The mixture A₁₀B₂ in a two-dimensional trap, with Gaussian forces

Ten bosons A of mass 1 and two bosons B of mass 4 move in ℝ², each with p²/2m + ½mx² (ħ = ω = 1). A pair at distance r has V = 0.5 exp(−r²/4) for AA, V = −2 exp(−r²/4) for AB and V = 0.5 exp(−r²/4) for BB. E is the ground-state energy.

Bounds, including those on the pairs' levels, are rounded outwards (lower ones down, upper ones up). The gap and percentages come from the printed numbers.

The total mass is 10 + 8 = 18. Post's identity makes H − 1 a sum of pair terms ½wp² + ½kr² + V, with k = mm′/18 and w = (m + m′)²/(18mm′). Bazley's projection certifies their levels.
pair | number | k | w | √(wk) | first order | level ≥
AA | 45 | 1/18 | 2/9 | 0.1111 | 0.1111 + 0.3333 | 0.3597
AB | 20 | 2/9 | 25/72 | 0.2778 | 0.2778 − 1.5238 | −1.3836
BB | 1 | 8/9 | 2/9 | 0.4444 | 0.4444 + 0.4444 | 0.8858
So E ≥ 1 + 45 × 0.3597 − 20 × 1.3836 + 0.8858 = −9.5997.

The internal kinetic energy of A₁₀ and B₂ can be reshared, since any normalized mix of pᵢ − P/N, pⱼ − P′/N′ and two species' relative momentum is conjugate to r, with P and P′ their total momenta. A share s from N bosons of total mass M gives like pairs w = 4s/M, and n unlike pairs √w = Σ√(s(N − 1)²/Mn) + √((M + M′)²/18MM′n). A gives 0.14 (was 5/9) to AA and 0.86 (was 4/9) to AB; B gives 0.87 (was 5/9) to AB and 0.13 (was 4/9) to BB (0.44 s to optimize).
pair | w, rounded down | √(wk) | first order | level ≥
AA | 0.14 × 2/5 ≥ 0.056000 | 0.05578 | 0.0558 + 0.3997 | 0.3232
AB | [√(0.86 × 81/200) + √(0.87 × 1/160) + √(9/800)]² ≥ 0.59286 | 0.3630 | 0.3630 − 1.4201 | −1.2082
BB | 0.13 × 1/2 ≥ 0.065000 | 0.2404 | 0.2404 + 0.4683 | 0.7066
Now E ≥ 1 + 45 × 0.3232 − 20 × 1.2082 + 0.7066 = −7.9134.

From above take exp(−½Σar²), with a = 0.018 for AA, 0.43 for AB and 0.97 for BB. A pair has ⟨r²⟩ = R and ⟨exp(−r²/4)⟩ = (1 + R/4)^(−1), where R is its resistance in a network of conductances a. Modes within A have stiffness 10 × 0.018 + 2 × 0.43 = 1.04 and within B have stiffness 10 × 0.43 + 2 × 0.97 = 6.24. Energies are rounded up.
pair | R | (1/2)a(1/m + 1/m′) | (1/2)kR | ⟨V⟩ | all such pairs
AA | 2/1.04 ≈ 1.923 | 0.0180 | 0.0535 | 0.3377 | 18.4140
AB | (9/10)/1.04 + (1/2)/6.24 + 1/8.600 ≈ 1.062 | 0.2688 | 0.1180 | −1.5804 | −23.8720
BB | 2/6.24 ≈ 0.3205 | 0.2425 | 0.1425 | 0.4630 | 0.8480
With the centre of mass, E ≤ −3.6100.

So −7.9134 ≤ E ≤ −3.6100. The gap 4.3034 is 9.1% of the trial state's Σ|⟨V⟩| = 47.3, and resharing closed 28% of Post's. Gaussians of the unrounded widths overshoot the reshared levels by totals of 3.7152 for AA, 0.4996 for AB and 0.0003 for BB, leaving 0.0883 for the trial state's extra kinetic energy and rounding. Attraction wins, as E is below the free 12. Without the trap this state has internal energy −9.520 or less, so some of the atoms bind by themselves.

Changing only AB gives:
V for AB | A's share to AB | Post | reshared | upper
2 exp(−r²/4) | 0.5 | 44.714 | 44.731 | 48.954
−exp(−r²/4) | 0.8 | 7.514 | 8.430 | 11.749
−4 exp(−r²/4) | 0.913 | −45.142 | −42.046 | −36.561